A moment hierarchy for Mn₈ as a triakis tetrahedron

Sites 1, 3, 5, 8 are Mn³⁺ (s = 2); sites 2, 4, 6, 7 are Mn²⁺ (s = 5/2). H = Σ J Sᵢ·Sⱼ over 18 bonds (model values, cm⁻¹):
J = 4 on 1–2, 1–4, 1–7, 2–3, 2–8, 3–4, 3–6, 4–5, 5–6, 5–7, 6–8, 7–8
J = 1 on 2–4, 2–6, 2–7, 4–6, 4–7, 6–7
It has 810,000 states and 24 site symmetries. Enclose its ground-state energy E₀.

Bounds are rounded outwards (lower ones down, upper ones up). Gaps and percentages come from the printed bounds.

Luttinger–Tisza. As a matrix, J + diag(μ) ⪰ 0 for μ = 14.49 on {1,3,5,8} and 6.94 on {2,4,6,7}. Then H + ½Σ μSᵢ² is a sum of squares, and E₀ ≥ −½Σ μ s(s+1) = −½(4×14.49×6 + 4×6.94×8.75) ≥ −295.33. With s² instead, unentangled states have ⟨H⟩ ≥ −202.67.

Or split H into solvable pieces and their symmetry images, and add up the minima. S(A) sums the spins on the sites A:
  3.5 S₁·S(2,4,7) ≥ −3.5×2×(15/2 + 1) = −59.5; likewise S₃·S(2,4,6), S₅·S(4,6,7) and S₈·S(2,6,7)
  0.25 S(1,2,4,7)² ≥ 0.25×(1/2)×(3/2) = 0.1875; likewise S(2,3,4,6)², S(2,6,7,8)² and S(4,5,6,7)²
Pairs in several pieces get their full J: 3.5 + 0.5 = 4 on 1–2; 2×0.5 = 1 on 2–4 (and pairs equivalent by symmetry). Subtract the squares' s(s+1) terms, 1×6 + 3×8.75 = 32.25. So E₀ ≥ −4×59.5 + 4×0.1875 − 32.25 = −269.5. Luttinger–Tisza's optimum would make 3.5 S₁·S(2,4,7) ≈ −76, below its minimum.

From above, couple spins of sizes a and b to c (a ⊗ b → c), step by step. In a coupled state Sᵢ acts as gᵢS(A) (projection theorem), with g = 1 at first. Joining A to B adds the energy K times the product S(A)·S(B), where K = Σ J gᵢgⱼ over the bonds between them:
  Align S(1,5,8) to 6: g = 1/3.
  Align S(2,4,6) to 15/2: g = 1/3, inner bonds 3×1×6.25 = 18.75.
  S(2,4,6) with S₃, 15/2 ⊗ 2 → 11/2: product (35.75 − 63.75 − 6)/2 = −17, K = 3×4×(1/3) = 4, energy −68; g scales by (63.75 − 17)/35.75 = 17/13 and −4/13.
  S(2,3,4,6) with S₇, 11/2 ⊗ 5/2 → 8: product (72 − 35.75 − 8.75)/2 = 13.75, K = 3×1×(17/39) = 17/13, energy 935/52; g scales by (35.75 + 13.75)/72 = 11/16 and 5/16.
  S(1,5,8) with S(2,3,4,6,7), 6 ⊗ 8 → 2: product (6 − 42 − 72)/2 = −54, K = 6×4×(187/624)×(1/3) + 3×4×(5/16)×(1/3) = 569/156, energy −5121/26.
So E₀ ≤ 18.75 − 68 + 935/52 − 5121/26 = −2967/13, with S = 2.

Matrix-product states of spin 2 keeping 10, 30, 100 and 110 multiplets (2 s) certify E₀ ≤ −231.84, −232.3559, −232.3639 and −232.3639. From below, minimize ⟨H⟩ over moments that obey ⟨O†O⟩ ≥ 0 for O in a growing span of operators, and two commutator conditions that any ground state meets. Quadratics are Sᵢ·Sⱼ, Sᵢ×Sⱼ and the symmetric traceless tensors SᵢᵃSⱼᵇ (also with i = j). Gaps are relative to the best trial energy, −232.3639:
  the identity and the 8 spins, which is Luttinger–Tisza with the best μ (4 moments, <0.1 s): E₀ ≥ −295.30, gap 27%
  + quadratics on the 18 bonds (29 moments, <0.1 s): E₀ ≥ −232.86, gap 0.21%
  + quadratics on all 28 pairs (36 moments, <0.1 s): E₀ ≥ −232.63, gap 0.11%
  + ⟨[H, Sᵢ·Sⱼ×Sₖ]⟩ = 0 (36 moments, <0.1 s): no gain at this precision
  + ⟨[O†, [H, O]]⟩ ≥ 0 (36 moments, 0.2 s): E₀ ≥ −232.54, gap 0.076%
  + Sᵢ(Sⱼ·Sₖ) and Sᵢ·Sⱼ×Sₖ on connected sites (211 moments, 0.5 s): E₀ ≥ −232.3653, gap <0.001%
So −29.04567 ≤ E₀/8 ≤ −29.04548. Entanglement gains at least −202.67 + 232.3639 = 29.6939 cm⁻¹, and the enclosure's width, 0.0014, is 0.0047% of that.

The quadratics gain 62.67 in reaching −232.63. That bound falls to −237.66 (8% of the gain lost) without Sᵢ·Sⱼ, falls to −273.93 (66% of the gain lost) without Sᵢ×Sⱼ and barely changes without the tensors.

Uncertified mean ⟨Sᵢ·Sⱼ⟩ in the last relaxation (trial state in brackets):
  distance 1: −5.59 (−5.59) on 12 pairs like 1–2, 6.03 (6.03) on 6 pairs like 2–4
  distance 2: 3.82 (3.82) on 6 pairs like 1–3, −4.62 (−4.62) on 4 pairs like 1–6
The pieces' gap of 16% arises as the trial state's unrounded correlations give 3.5 S₁·S(2,4,7) ≈ −58.74 against −59.5 and 0.25 S(1,2,4,7)² ≈ 8.7 against 0.1875.

With ⟨H⟩ at most the trial energy, quadratics and commutators certify that in any ground state ⟨Sᵢ·Sⱼ⟩, averaged over the 6 pairs like 2–4, is in [5.99, 6.04], out of [−8.75, 6.25]. Likewise 5.9 ≤ S(S+1) ≤ 6.2, so the total spin is 2.